Casimir inequalities for the spin-3/2 Heisenberg sawtooth chain

Each cell n ∈ ℤ has spins aₙ and bₙ of length 3/2 (ħ = 1), and

H = Σₙ [2 (aₙ·bₙ + bₙ·aₙ₊₁) + aₙ·aₙ₊₁].

Bound the ground-state energy per cell, e, in exact rationals by adding angular momenta.

Bounds and percentage ranges are rounded outwards (lower ends down, upper ends up). The gap and percentages come from the printed bounds.

Averaged over n, let x = ⟨aₙ·bₙ + bₙ·aₙ₊₁⟩/2 and y = ⟨aₙ·aₙ₊₁⟩, so that e = 4x + y. A block here is two groups of spins, with one coupling inside each and one between them. The pairs in a group of total length A add up to [A(A + 1) − Σs(s + 1)]/2, and groups of lengths A ≥ B have a scalar product in [−B(A + 1), AB]. A block's lowest level, averaged over its images under the lattice's symmetries, is a linear inequality on the means, and a linear program combines these.

Single bonds give x ≥ −15/4 and y ≥ −15/4, so e ≥ −15 − 15/4 = −75/4 = −18.75.

Blocks of three spins:
- With a₁ + a₂ of length 0, 1, 2 or 3, 2 b₁·(a₁ + a₂) + a₁·a₂ is at least 0 − 15/4 = −15/4, −5 − 11/4 = −31/4, −9 − 3/4 = −39/4 or −12 + 9/4 = −39/4, so 4x + y ≥ −39/4 (the last optimum had −75/4).
Then e = (4x + y) ≥ −39/4 = −9.75. An optimal point is x = −3, y = 9/4. Such blocks of four, five or six gain nothing in x and y alone.

All two-group blocks of up to six among seven consecutive spins (ordered a₁, b₁, a₂, …), with 9 unknowns, stay at −39/4.

From above, take products of blocks in which two groups at full length are coupled to their least total spin. The projection theorem gives the moments, and a bond between blocks has their product. Periods of 1, 2, 3 and 4 cells were searched.
- Single spins, repeated every cell: point a₁ up and b₁ down. Then x = −9/4 and y = 9/4, so e ≤ −27/4 = −6.75.
- Pairs, repeated every cell: couple a₁ with b₁ to a singlet, so that ⟨a₁·b₁⟩ = −15/4. Then x = (−15/4 + 0)/2 = −15/8 and y = 0, so e ≤ −15/2 = −7.5.
- Up to five spins, repeated every three cells: couple a₁ + a₂ (spin 3) with b₁ to total spin 3/2, pointing up, so that, for example, ⟨a₁·b₁⟩ = −3, ⟨aᶻ₁⟩ = 6/5 and ⟨bᶻ₁⟩ = −9/10; likewise b₂ + b₃ with a₃, pointing down. Then x = (−4×3 − 2×36/25)/6 = −62/25 and y = (9/4 + 2×27/25)/3 = 147/100, so e ≤ −169/20 = −8.45.

Numerically, locally translation-invariant density matrices on 6 spins certify e ≥ −9.681 (1 s for the best cluster tried), and a matrix-product state of bond dimension 32 certifies e ≤ −9.588 (2 s). The gap between the rational bounds −39/4 and −169/20 is 1.30, about 14% of |e| ≈ 9.588. By the numerical bounds, the rational lower bound's own error is 5 to 13% of that gap.

The matrix-product state has x = −2.772 and y = 1.500 (uncertified).

With coupling J on the y bonds, e = 4x + Jy. Other blocks then matter too:
- a₁·a₂ ≤ 3/2×3/2, so y ≤ 9/4.
- (a₁ + b₁ + a₂)² ≥ 3/4 (spin ½ or more) puts its three pairs' sum at or above (3/4 − 3×15/4)/2, so 2x + y ≥ −21/4.
- With a₁ + a₂ of length 0, 1, 2 or 3, 2 b₁·(a₁ + a₂) + 5 a₁·a₂ is at least 0 − 75/4 = −75/4, −5 − 55/4 = −75/4, −9 − 15/4 = −51/4 or −12 + 45/4 = −3/4, so 4x + 5y ≥ −75/4.
- a₂·(a₁ + a₃) ≥ −3/2×(3 + 1), so y ≥ −3.

J | optimal x, y | e ≥
0 to 1 | −3, 9/4 | −12 + (9/4)J
1 to 2 | −9/4, −3/4 | −9 − (3/4)J
2 to 5 | −5/4, −11/4 | −5 − (11/4)J
5 to 8 | −15/16, −3 | −15/4 − 3J